The saturation field of the Hubbard model on the strained honeycomb lattice

Spin-½ electrons move on an infinite two-dimensional lattice with sites A and B in each cell. Each cell's bonds, with the far end's cell offset in brackets, are of two types:
  α (zigzag chains): B–A(1,0), B–A(0,1), with t = 1
  β (between chains): A–B, with t = 2
Each site has three bonds.

  H = −Σ_bonds t T_ij + Σ_sites (U/2) q_i²,

with T_ij = Σ_σ (c†_iσ c_jσ + h.c.) and q_i = n_i − 1. Here U = 16. There is n = 1 electron per site. A field adds −ω times the total Sᶻ. What is the least ω = ω_c at which the state with all spins up is a ground state?

Bounds are rounded outwards (lower ones down, upper ones up), and Lanczos's values of Δ up. Percentages come from the printed bounds.

A lower bound on ω_c. The polarized state cannot hop, and is an eigenstate of H with energy 0 per site. If one flipped spin changes H by Δ, a dilute gas of them wins for ω < −Δ. Apply S⁻_A − S⁻_B, summed over the cells R with phase exp(ik·R) at k = (0, 0). Lanczos's recursion from this state has the diagonal elements 0, 16, 16, 16, 16 and squared couplings 24, 12, 68/3, 644/51. Two vectors give Δ = 8 − √(64 + 24) ≤ −1.3808, and further ones −1.4332, −1.4376 and −1.4378.
A larger basis has every configuration, up to translation, that H reaches in a few steps from a flip within one site. With 128 of them, the lowest Δ is about −1.438 at k = (0, 0), −1.331 at (0, π/2), −1.198 at (0, π), −1.078 at (2π/3, −2π/3), −1.137 at (2π/3, 2π/3), −1.099 at (π, π/2) and −0.957 at (π, π). At k = (0, 0) the proved bounds are:
steps | configurations | ω_c is at least
1 | 8 | 1.3808
2 | 20 | 1.4337
3 | 38 | 1.4376
4 | 62 | 1.4378
Going on to 470 configurations adds nothing at this precision.
The flip can also fall apart. A hole at k = (0, 0) changes H by at most 4.0000, and a distant down electron at k = (0, 0) by at most 4.0000, which together prove nothing.

An upper bound. Spread the terms of one cell of H − ωSᶻ over equivalent places in a cluster operator h, or in several (I, II, …). The whole is then a positive sum of symmetric copies of these, so if all spins up is lowest in each, it is an exact ground state. The table has the least ω for which this was proved, with each type of term's total shared equally and with the shares optimized. In equal sharing, each of several clusters counts once for every symmetric copy that it has per cell. All sites are equivalent. Sites are named by position, so B10 is site B of cell (1,0).
row | sites | bonds | equal weights | optimized | excess over 1.4378 | seconds
(a) | A00 B00; B00 A01 | 1β; 1α | 6.423 | 3.314 | 130% | <0.1
(b) | A00 B00 A01 | 1α 1β | 2.993 | 2.247 | 56% | <0.1
(c) | A00 B00 A01 B01 | 1α 2β | 3.849 | 1.976 | 37% | <0.1
(d) | A00 B00 A01 A10 | 2α 1β | 3.921 | 1.798 | 25% | <0.1
(e) | A01 B01 A10 B10 A11 | 2α 2β | 2.598 | 2.017 | 40% | 0.1
(f) | A00 B00 A01 B01 A10 | 2α 2β | 2.985 | 1.697 | 18% | 0.2
(g) | B00 A01 B01 A10 B10 A11 | 4α 2β | 2.357 | 1.925 | 34% | 0.5
(h) | A01 B01 A02 B10 A11 B11 | 3α 2β | 3.003 | 1.611 | 12% | 0.6
(i) | A00 B00 A01 B01 A10 B10 A11 | 4α 3β | 2.077 | 1.641 | 14% | 2
(j) | A01 B01 A02 B02 B10 A11 B11 | 3α 3β | 2.925 | 1.585 | 10% | 3

Row (a), with sites numbered from 1 as listed, has bonds β 12 in I and α 12 in II. At ω = 3.32, take
  h on I = −2 T_12 + 8(q_1² + q_2²)/2 − 3.318(Sᶻ_1 + Sᶻ_2)/2.
  h on II = −2 T_12 + 8(q_1² + q_2²)/2 − 3.322(Sᶻ_1 + Sᶻ_2)/2.
All spins up has −1.659 and −1.661. With Sᶻ lower by ½, 1, 3/2, … the lowest levels exceed that by about 2.83, 0.002, 4.49, 3.32 on I; 2.83, 0.004, 4.49, 3.32 on II. So ω_c ≤ 3.32. The table's 3.314 has a separate certificate, not shown, with less rounded coefficients.

Row (b) has bonds α 23, β 12. At ω = 2.25, take
  h = −2 T_23 − 2 T_12 + 1.438 q_1² + 13.123 q_2² + 1.439 q_3² − 1.126 Sᶻ_1 − 2.249 Sᶻ_2 − 1.125 Sᶻ_3.
All spins up has −2.25. The levels exceed that by about 1.38, 0.003, 1.53, 0.89, 4.70, 4.50. So ω_c ≤ 2.25. The table's 2.247 has a separate certificate.

Row (f) has bonds α 23 25, β 12 34. At ω = 1.7, take
  h = −1.207 T_23 − 0.793 T_25 − 1.583 T_12 − 0.417 T_34 + 1.446 q_1² + 11.255 q_2² + 3.098 q_3² − 0.055 q_4² + 0.256 q_5² − 0.795 Sᶻ_1 − 1.482 Sᶻ_2 − 0.642 Sᶻ_3 − 0.217 Sᶻ_4 − 0.264 Sᶻ_5.
All spins up has −1.7. The levels exceed that by about 0.0001, 0.001, 0.03, 0.11, 0.32, 0.41, 0.84, 1.06, 3.17, 3.40. So ω_c ≤ 1.7. The table's 1.697 has a separate certificate.

Row (h) has bonds α 23 25 45, β 12 56. At ω = 1.62, take
  h = −0.86(T_23 + T_45)/2 − 1.14 T_25 − 2(T_12 + T_56)/2 + 1.736(q_1² + q_6²)/2 + 14.183(q_2² + q_5²)/2 + 0.081(q_3² + q_4²)/2 − 0.998(Sᶻ_1 + Sᶻ_6)/2 − 1.984(Sᶻ_2 + Sᶻ_5)/2 − 0.258(Sᶻ_3 + Sᶻ_4)/2.
All spins up has −1.62. The levels exceed that by about 0.07, 0.003, 0.08, 0.07, 0.21, 0.22, 0.40, 0.41, 1.48, 1.54, 3.17, 3.24. So ω_c ≤ 1.62. The table's 1.611 has a separate certificate.

Row (j) is best, and equal weights reach only 2.077. Result: 1.4378 ≤ ω_c ≤ 1.585. So no larger complex can lie more than 0.1472 per flip below the best of the trial states. The upper bound comes from row (j), by a separate certificate that is not shown.